Completing the square for a three-term power-law potential in five dimensions

(a) A particle in five dimensions has H = −∇² + V with V = r²/2 + 4r − 2/r (ħ²/2m = 1). E₀ is its lowest energy. Bound E₀ from below by factorizing H, and from above by a trial state.
(b) E₀ is its lowest energy with angular momentum ℓ = 1. The rest is as in (a).
(c) E₀ is its lowest energy with angular momentum ℓ = 3. The rest is as in (a).

Bounds are rounded outwards (lower ones down, upper ones up). Gaps, and the percentages by which bounds miss, come from the rounded numbers as printed.

(a) The ground state has no node, so work among radial states. Here ∇²ψ = ψ″ + 4ψ′/r, with weight r⁴.

For real W(r), integrating ‖ψ′ + Wψ‖² by parts gives H = A†A + U, with A = d/dr + W and U = V + div W − W², where div W = W′ + 4W/r (it is enough to treat ψ that vanish near r = 0). As A†A ≥ 0, E₀ ≥ inf U, and a number lies under U if the difference can be written with no negative term.

With W = a, U = r²/2 + 4r − a² + (4a − 2)/r, and inf U is largest near a = 1.90. For W = 2,
  div W = 8/r and W² = 4
  U = r²/2 + 4r − 4 + 6/r
  r(U − 617/96) = r³/2 + 4r² − 1001r/96 + 6 = (r − 13/12)²(r/2 + 61/12) + 59/1728 ≥ 0
so E₀ ≥ 617/96 > 6.42.

With W = br + a, U = (1/2 − b²)r² + (4 − 2ab)r + 5b − a² + (4a − 2)/r, and inf U is largest near a = 1.16 and b = 0.707. For W = 2r/3 + 7/6,
  div W = 10/3 + 14/(3r) and W² = 4r²/9 + 14r/9 + 49/36
  U = r²/18 + 22r/9 + 71/36 + 8/(3r)
  r(U − 57/8) = r³/18 + 22r²/9 − 371r/72 + 8/3 = (r − 1)²(r/18 + 229/96) + (49/288)(r − 9/7)² ≥ 0
so E₀ ≥ 57/8 > 7.12.

Upper bound. The mean energy of any trial state is at least E₀. The state ψ = e^(−a²r²/2) has ⟨rⁿ⁺²⟩/⟨rⁿ⟩ = (n + 5)/(2a²) and ⟨r⟩ = 8/(3√π·a), and kinetic energy 5a²/2. So ⟨H⟩ = 5a²/2 + 5/(4a²) + 32/(3√π·a) − 8a/(3√π), which has a minimum near a = 1.28, and a = 4/3 gives E₀ ≤ 40/9 + 45/64 + 8/√π − 32/(9√π) < 7.66.

So 7.12 ≤ E₀ ≤ 7.66, a gap of 13% of the kinetic energy (4.10). Numerically (uncertified) E₀ ≈ 7.587. On the same scale the lower bounds 6.42 and 7.12 miss it by 28% and 11%, and the upper by 1.8%. In the numerical state, and for the last W, ⟨A†A⟩ makes up 7% of E₀ − 57/8 and ⟨U − 57/8⟩ the other 93%.

(b) Writing ψ = rYf(r), with Y a spherical harmonic, makes f a radial function in 7 dimensions, with ∇²f = f″ + 6f′/r and weight r⁶.

For real W(r), integrating ‖f′ + Wf‖² by parts gives H = A†A + U, with A = d/dr + W and U = V + div W − W², where div W = W′ + 6W/r (it is enough to treat f that vanish near r = 0).

With W = a, U = r²/2 + 4r − a² + (6a − 2)/r, and inf U is largest near a = 2.13. For W = 2,
  div W = 12/r and W² = 4
  U = r²/2 + 4r − 4 + 10/r
  r(U − 29/3) = r³/2 + 4r² − 41r/3 + 10 = (r − 4/3)²(r/2 + 119/24) + (3/8)(r − 16/9)² ≥ 0
so E₀ ≥ 29/3 > 9.66.

With W = br + a, U = (1/2 − b²)r² + (4 − 2ab)r + 7b − a² + (6a − 2)/r, and inf U is largest near a = 1.13 and b = 0.707. For W = 2r/3 + 7/6,
  div W = 14/3 + 7/r and W² = 4r²/9 + 14r/9 + 49/36
  U = r²/18 + 22r/9 + 119/36 + 5/r
  r(U − 83/8) = r³/18 + 22r²/9 − 509r/72 + 5 = (r − 3/2)²(r/18 + 599/432) + (529/432)(r − 57/46)² ≥ 0
so E₀ ≥ 83/8 > 10.37.

Upper bound. The state f = e^(−a²r²/2) has ⟨rⁿ⁺²⟩/⟨rⁿ⟩ = (n + 7)/(2a²) and ⟨r⟩ = 16/(5√π·a), and kinetic energy 7a²/2. So ⟨H⟩ = 7a²/2 + 7/(4a²) + 64/(5√π·a) − 32a/(15√π), which has a minimum near a = 1.19, and a = 6/5 gives E₀ ≤ 126/25 + 175/144 + 32/(3√π) − 64/(25√π) < 10.83.

So 10.37 ≤ E₀ ≤ 10.83, a gap of 9.2% of the kinetic energy (4.98). Numerically (uncertified) E₀ ≈ 10.803. On the same scale the lower bounds 9.66 and 10.37 miss it by 23% and 8.7%, and the upper by 0.54%. In the numerical state, and for the last W, ⟨A†A⟩ makes up 7% of E₀ − 83/8 and ⟨U − 83/8⟩ the other 93%.

(c) Writing ψ = r³Yf(r), with Y a spherical harmonic, makes f a radial function in 11 dimensions, with ∇²f = f″ + 10f′/r and weight r¹⁰.

For real W(r), integrating ‖f′ + Wf‖² by parts gives H = A†A + U, with A = d/dr + W and U = V + div W − W², where div W = W′ + 10W/r (it is enough to treat f that vanish near r = 0).

With W = a, U = r²/2 + 4r − a² + (10a − 2)/r, and inf U is largest near a = 2.53. For W = 5/2,
  div W = 25/r and W² = 25/4
  U = r²/2 + 4r − 25/4 + 23/r
  r(U − 76/5) = r³/2 + 4r² − 429r/20 + 23 = (r − 2)²(r/2 + 5) + (r − 69/40)² + 39/1600 ≥ 0
so E₀ ≥ 76/5 = 15.2.

With W = br + a, U = (1/2 − b²)r² + (4 − 2ab)r + 11b − a² + (10a − 2)/r, and inf U is largest near a = 1.13 and b = 0.707. For W = 7r/10 + 6/5,
  div W = 77/10 + 12/r and W² = 49r²/100 + 42r/25 + 36/25
  U = r²/100 + 58r/25 + 313/50 + 10/r
  r(U − 398/25) = r³/100 + 58r²/25 − 483r/50 + 10 = (r − 2)²(r/100 + 31/16) + (169/400)(r − 30/13)² ≥ 0
so E₀ ≥ 398/25 = 15.92.

Upper bound. The state f = e^(−a²r²/2) has ⟨rⁿ⁺²⟩/⟨rⁿ⟩ = (n + 11)/(2a²) and ⟨r⟩ = 256/(63√π·a), and kinetic energy 11a²/2. So ⟨H⟩ = 11a²/2 + 11/(4a²) + 1024/(63√π·a) − 512a/(315√π), which has a minimum near a = 1.11, and a = 9/8 gives E₀ ≤ 891/128 + 176/81 + 8192/(567√π) − 64/(35√π) < 16.254.

So 15.920 ≤ E₀ ≤ 16.254, a gap of 4.9% of the kinetic energy (6.84). Numerically (uncertified) E₀ ≈ 16.2379. On the same scale the lower bounds 15.200 and 15.920 miss it by 15% and 4.6%, and the upper by 0.24%. In the numerical state, and for the last W, ⟨A†A⟩ makes up 7% of E₀ − 398/25 and ⟨U − 398/25⟩ the other 93%.